Exactly solvable pieces for the spin-1/2 Heisenberg model on a six-coordinated tetragonal net, J = (1, 1/3)

Spins 1/2 sit on an infinite six-coordinated tetragonal net. Its 3D cell has four sites (A1 to A4), and A4(−1,0,1) is A4 shifted by (−1,0,1) cells. Each cell's twelve bonds form two symmetry classes:
class 1, J₁ = 1: A1–A4(−1,0,1), A1–A4(−1,0,−1), A2–A3(0,−1,1), A2–A3(0,−1,−1) (making chains)
class 2, J₂ = 1/3: A1–A2, A1–A2(0,0,1), A1–A3, A1–A3(0,0,1), A2–A4, A2–A4(0,0,−1), A3–A4, A3–A4(0,0,−1) (making one-dimensional strands)
H = Σ J Sᵢ·Sⱼ counts each bond once, with ħ = 1. Bound the ground-state energy per site, e.

Decimal bounds are rounded outwards (lower ones down, upper ones up). Gaps and percentages come from the printed numbers.

Let cₖ be the mean of ⟨S·S⟩ over class k. The classes have 1 and 2 bonds per site, so e = c₁ + (2/3)c₂. An operator inequality on a small piece, averaged over its symmetry copies, constrains c₁ and c₂ in any state. Minimizing e under such constraints gives a lower bound. A piece's sites are numbered as listed, and a sum of spins shares its letter with its quantum number.

Single bonds allow −3/4 ≤ c₁, c₂ ≤ 1/4, so e ≥ −5/4, with the optimum c = (−3/4, −3/4).

Stars.
(a) On the three-arm star {A1, A2, A4(−1,0,1), A4(−1,0,−1)}, K = S₂+S₃+S₄ and T = S₁+K give S₁·K = (1/2)T(T+1) − (1/2)K(K+1) − 3/8, with minimum −5/4 at (K, T) = (3/2, 1) (next −3/4 at (1/2, 0), then 1/4 at (1/2, 1)). Its bonds 1–3, 1–4 (class 1) and 1–2 (class 2) give 2c₁ + c₂ ≥ −5/4, which the last optimum's −9/4 violates.
(b) On the four-arm star {A1, A2, A3, A4(−1,0,1), A4(−1,0,−1)}, K = S₂+S₃+S₄+S₅ and T = S₁+K give S₁·K = (1/2)T(T+1) − (1/2)K(K+1) − 3/8, with minimum −3/2 at (K, T) = (2, 3/2) (next −1 at (1, 1/2), then 0 at (0, 1/2)). Its bonds 1–4, 1–5 (class 1) and 1–2, 1–3 (class 2) give 2c₁ + 2c₂ ≥ −3/2, which the last optimum's −3 violates.
By (a) and (b), e = (1/3)(2c₁ + c₂) + (1/6)(2c₁ + 2c₂) ≥ −5/12 − 1/4 = −2/3, now at c = (−1/2, −1/4).

Complete multipartite pieces.
(c) On the complete bipartite graph of 2 + 4 sites {A1, A4, A2, A3, A2(0,0,1), A3(0,0,1)}, K = S₁+S₂, L = S₃+S₄+S₅+S₆ and T = K+L give K·L = (1/2)T(T+1) − (1/2)L(L+1) − (1/2)K(K+1), with minimum −3 at (K, L, T) = (1, 2, 1) (next −2 at (1, 1, 0)). Its eight bonds of class 2 give 8c₂ ≥ −3, which the last optimum's −2 satisfies.
They gain nothing, as c = (−1/2, −1/4) still satisfies the one inequality kept for these pieces.

Trial states give upper bounds.
Put A2 and A3 down and A1 and A4 up, reversing with each step along the first or second axis. Then 4 of 4 and 8 of 8 bonds are antiparallel, so c = (−1/4, −1/4) and e ≤ −5/12 < −0.4166.
On each antiparallel bond of class 1, with i up and j down, now apply exp(−2iθ SˣᵢSʸⱼ), and write s = sin θ, u = cos θ. These gates commute, and a partner of spin S shortens a site's mean spin by u^(2S). Summing 2S over a site's partners gives m = 2. With g = uᵐ⁻¹, a gated bond's ⟨S·S⟩ is multiplied by gᵢgⱼ + s(gᵢ + gⱼ), and any other's by u^(2S) for each partner that its ends don't share:
  c₁ = −(1/4)u² − (1/2)su
  c₂ = −(1/4)u⁴
At s = 0.37, c ≈ (−0.38765, −0.18624) and e ≤ −0.5118.
Or isolate the bonds {A1, A4(−1,0,−1)} and {A2, A3(0,−1,−1)}, repeated in every cell. Rotation-averaged ground states make all other bonds vanish. So e ≤ (−2 × 3/4)/4 = −3/8 = −0.375.

Each row keeps the pieces above it, except in the last column. Gaps run from the exact fractions above to the −0.5118 of the gated state, relative to its magnitude.
pieces added | inequalities kept for these pieces (the strongest for each left side) | e ≥ | gap | e ≥ from these and single bonds
single bonds | 4 | −1.2500 | 144% | −1.2500
stars | 6 | −0.6667 | 30% | −0.6667
complete multipartite pieces | 1 | −0.6667 | 30% | −1.0000
The last column also rests on:
  for complete multipartite pieces, e = c₁ + (1/12)(8c₂) ≥ −3/4 − 1/4 = −1
Of the inequalities kept in all rows together, four aren't printed above, as no bound in the table needs them.

So −0.6667 ≤ e ≤ −0.5118. The gated state leaves slack 0.2885 in (a) and 0.3522 in (b). Multiplied by 1/3 and 1/6, that is 62% and 38% of the gap of 0.1549. With e ≤ −0.5118, the inequalities above force c₁ ≤ −0.261; c₂ ≥ −0.375. Separable pairs have c₁ ≥ −1/4, so there are entangled bonds in class 1.

Varying J₂ alone also uses:
  2c₁ ≥ −1, from equal weights on the two-arm star {A1, A4(−1,0,1), A4(−1,0,−1)}
  2c₁ + 4c₂ ≥ −2, from equal weights on the six-arm star {A1, A2, A3, A2(0,0,1), A3(0,0,1), A4(−1,0,1), A4(−1,0,−1)}
The bound is then a broken line:
J₂ | optimal c | e ≥
0 to 1 | (−1/2, −1/4) | −1/2 − (1/2)J₂
1 to 2 | (−1/4, −3/8) | −1/4 − (3/4)J₂